A one-dimensional cluster A₃B₂ with contact forces

The real line holds three bosons A of mass 3 and two bosons B of mass 1. H = Σpᵢ²/2mᵢ + Σgᵢⱼδ(xᵢ − xⱼ) over ten pairs (ħ = 1), where g(AA) = 0, g(AB) = −3 and g(BB) = −2. Is A₃B₂ stable, and where is the bottom E of its spectrum?

Decimal bounds, including those on the margin of stability, are rounded outwards (lower ones down, upper ones up). Percentages come from the printed bounds.

A pair of reduced mass μ has the cusp exp(−κ|x|), with κ = −μg: κ(AA) = 0 × 3/2 = 0, κ(AB) = 3 × 3/4 = 9/4 and κ(BB) = 2 × 1/2 = 1. So AB is bound at −½ × 9/4 × 3 = −27/8 and B₂ is bound at −½ × 1 × 2 = −1.

Hall–Post: the internal kinetic energy is the sum of the pairs' relative ones with weights (mᵢ + mⱼ)/11, and each weight divides that pair's energy. That gives E ≥ −6 × (27/8)/(4/11) − 1/(2/11) = −979/16 = −61.1875.

Barta: E is at least the least Hψ/ψ of any positive ψ. The product ψ of the ten cusps cancels every δ, and decays in each gap at the rate a = Σκ of the pairs spanning it. With vᵢ = −∂ᵢ ln ψ/mᵢ, the six orderings up to reflection have
ordering | a | v | Hψ/ψ = −Σ½mv² | probability, rounded to sum to 1
AAABB | 9/2, 9, 27/2, 31/4 | −3/2, −3/2, −3/2, 23/4, 31/4 | −27/8 − 27/8 − 27/8 − 529/32 − 961/32 = −907/16 | 0.0990
AABAB | 9/2, 9, 31/4, 31/4 | −3/2, −3/2, 5/4, 0, 31/4 | −27/8 − 27/8 − 25/32 − 961/32 = −601/16 | 0.1726
AABBA | 9/2, 9, 31/4, 9/2 | −3/2, −3/2, 5/4, 13/4, 3/2 | −27/8 − 27/8 − 25/32 − 169/32 − 27/8 = −259/16 | 0.2972
ABAAB | 9/2, 31/4, 31/4, 31/4 | −3/2, −13/4, 0, 0, 31/4 | −27/8 − 169/32 − 961/32 = −619/16 | 0.2004
ABABA | 9/2, 31/4, 31/4, 9/2 | −3/2, −13/4, 0, 13/4, 3/2 | −27/8 − 169/32 − 169/32 − 27/8 = −277/16 | 0.1726
BAAAB | 31/4, 31/4, 31/4, 31/4 | −31/4, 0, 0, 0, 31/4 | −961/32 − 961/32 = −961/16 | 0.0582
The least value, in BAAAB, proves E ≥ −961/16 = −60.0625. The probabilities go as 1/Πa, halved for ABABA and BAAAB with no separate mirror image, and averaging with their unrounded values gives E ≤ −31.1444.

The v need not be a gradient. Squaring ∂ᵢ + mᵢvᵢ proves E ≥ −max Σ½mv² whenever the separation speeds of two neighbours, before and after their exchange, add up to at least −2g: 0 for AA, 6 for AB and 4 for BB. The optimum rounds to this, with v reversed and negated in mirror images.
ordering | v | Σ½mv²
AAABB | −1.19, −1.19, −1.19, 4.37, 6.37 | 36.20935
AABAB | −1.89, −1.89, 0.81, 1.25, 6.77 | 36.30455
AABBA | −2.27, −2.27, 0.83, 2.83, 3.31 | 36.24175
ABAAB | −2.62, −2.64, 0.66, 0.66, 6.51 | 36.27825
ABABA | −3.05, −2.9, 0, 2.9, 3.05 | 36.3175
BAAAB | −6.02, 0, 0, 0, 6.02 | 36.2404
In ABAAB, for instance, AB has −0.02 + 6.02 = 6 with BAAAB, BA has 3.3 + 2.7 = 6 with AABAB, AA has 2 × 0 = 0 and AB has 5.85 + 0.15 = 6 with ABABA. Hence E ≥ −36.3175.

For an upper bound, let the rate in a gap depend freely on the two groups that it separates: a = 6.7 for A–A₂B₂, 6.8 for B–A₃B, 10.7 for A₂–AB₂, 9.4 for AB–A₂B and 12 for B₂–A₃.
ordering | probability | v | Σ½mv² | contacts Σga
AAABB | 0.1544 | −67/30, −4/3, −13/30, 5.2, 6.8 | 47.07 | −36 − 13.6 = −49.6
AABAB | 0.1970 | −67/30, −4/3, 1.3, 13/15, 6.8 | 35.24 | −32.1 − 28.2 − 20.4 = −80.7
AABBA | 0.2000 | −67/30, −4/3, 1.3, 2.7, 67/30 | 22.12 | −32.1 − 18.8 − 20.1 = −71
ABAAB | 0.2243 | −67/30, −2.7, 0, 13/15, 6.8 | 35.37 | −20.1 − 28.2 − 20.4 = −68.7
ABABA | 0.1138 | −67/30, −2.7, 0, 2.7, 67/30 | 22.25 | −20.1 − 28.2 − 28.2 − 20.1 = −96.6
BAAAB | 0.1105 | −6.8, −13/15, 0, 13/15, 6.8 | 48.49 | −20.4 − 20.4 = −40.8
The unrounded entries give E ≤ −34.2107, and sums of 3, 8 and 24 such functions, with identical particles told apart and then symmetrized, give −34.4372, −34.7498 and −34.8538 (5.7 s).

Against E ≤ −34.8538, relative gaps are 76% for Hall–Post, 72% for Barta and 4.0% for the unrounded v, whose bound is −36.2622 (10 ms). Uncertified, the optimum's multipliers (and the trial state) give probability 0.224 (0.227) to ABAAB, 0.207 (0.206) to AABAB and 0.141 (0.177) to AABBA, the trial state's three likeliest orderings, while ⟨δ⟩ is 2.66 (3.03) for AA, 3.69 (3.54) for AB and 3.09 (2.98) for BB.

The same bound on the fragments gives thresholds of at least −22.0120 for A + A₂B₂, at least −13.6778 for B + A₃B, at least −11.5005 for AB + A₂B, at least −9.9058 for A₂ + AB₂ and −1 for B₂ + A₃. So A₃B₂ is stable, by at least 12.8418, or about 37% of |E|.